An image state above a dielectric film

A film of thickness d = 50 and permittivity 3 lies on a substrate of permittivity 9, so v = 0.125/z + 0.09375Σ (−0.25)ⁿ⁻¹/(z + 50n) over n ≥ 1. In atomic units H = −½ d²/dz² + V on the continuum z > 0, with a hard wall at 0 and V = −v. Enclose E, the lowest level.

Bounds are rounded outwards (lower ones down, upper ones up), and coefficients so as to raise the parabola. Gaps and percentages come from the printed numbers.

Near 0, v ≈ 0.125/z + 0.001674, and far out v ≈ 0.2/z − 3/z². Since V ≥ −0.2/z, the Coulomb level with no nodes, n = 1, gives E ≥ −0.2²/(2·1²) = −1/50. V is concave in z², so it lies below the parabola −0.01242 + 0.0000133z² that touches at z = 17. Its frequency is ω = √0.0000266, so E ≤ −0.01242 + 1.5ω ≤ −0.00468.

The positive function ψ = z (z + 45)^(0.441) exp(−0.1348z) has
  Hψ/ψ = V − 0.00908552 + 0.125/z + 0.0692468/(z + 45) + 0.1232595/(z + 45)².
Interval arithmetic shows that this exceeds −0.0092 everywhere, so by Barta's theorem E does too.
Some values, each from the unrounded v:
z | z·v | V | parabola | Hψ/ψ
0.4 | 0.126 | −0.314 | −0.0124 | −0.00916
1 | 0.127 | −0.127 | −0.0124 | −0.00916
3 | 0.130 | −0.0432 | −0.0123 | −0.00916
6 | 0.134 | −0.0223 | −0.0119 | −0.00916
9 | 0.138 | −0.0153 | −0.0113 | −0.00917
10 | 0.139 | −0.0139 | −0.0111 | −0.00917
20 | 0.148 | −0.00742 | −0.00710 | −0.00916
30 | 0.156 | −0.00519 | −4.50e-4 | −0.00916
60 | 0.169 | −0.00281 | 0.0355 | −0.00914

Temple's E ≥ ⟨H⟩ − variance/(ρ − ⟨H⟩) needs a floor ρ under all but one level. Counting nodes in a staircase below V gives ρ = −0.0029. The trial φ = z (1 + 0.015z)exp(−0.14z) has Hφ = z (−0.007475 − 0.000147z)exp(−0.14z) + (V + 0.125/z)φ, so ⟨H⟩ ≈ 0.0080852 − 0.0172499 = −0.0091647, the first term being kinetic, with variance 2.74e-10. Subtracting 2.74e-10/0.00626 gives E ≥ −0.009165.

Lehmann's and Ritz's bounds from z (1 + (α − 0.125)z)exp(−αz), with a geometric sequence of α chosen afresh in each row. The moments (uncertified) are Ritz's, and the variance is that of the mixture with the highest Temple bound. Gaps are relative to the binding at the best upper bound.
functions | first α | ratio | ⟨z⟩ | ⟨v⟩ | variance | lower | upper | gap/binding | seconds, given the α
1 | 0.14 | – | 11.7 | 0.0173 | 2.7e-10 | −0.009164736 | −0.009164691 | 4.9e-6 | 0.01
2 | 0.12 | 1.2 | 11.8 | 0.0172 | 2.4e-12 | −0.00916472777 | −0.00916472759 | 2.0e-8 | 0.01

So −0.00916472777 ≤ E ≤ −0.00916472759. Half of the variance comes from z < 25 with one function, and from z < 26 with 2. Relative to the binding energy, the earlier lower bounds fall short of the best upper one by 118% (Coulomb) and 0.38% (Barta). The state is bound by about 249 meV, 0.62 nm above the wall on average.

Some low levels:
level | parabola | lower | upper
1 | −0.00468 | −0.0091648 | −0.0091647
2 | −0.001217 | −0.0028313 | −0.0028312
3 | −0.000565 | −0.0014429 | −0.0014428
4 | −0.000323 | −0.0008856 | −0.0008855
The first two levels' upper bounds give binding energies in the ratio 3.2, against 4 for 1/z.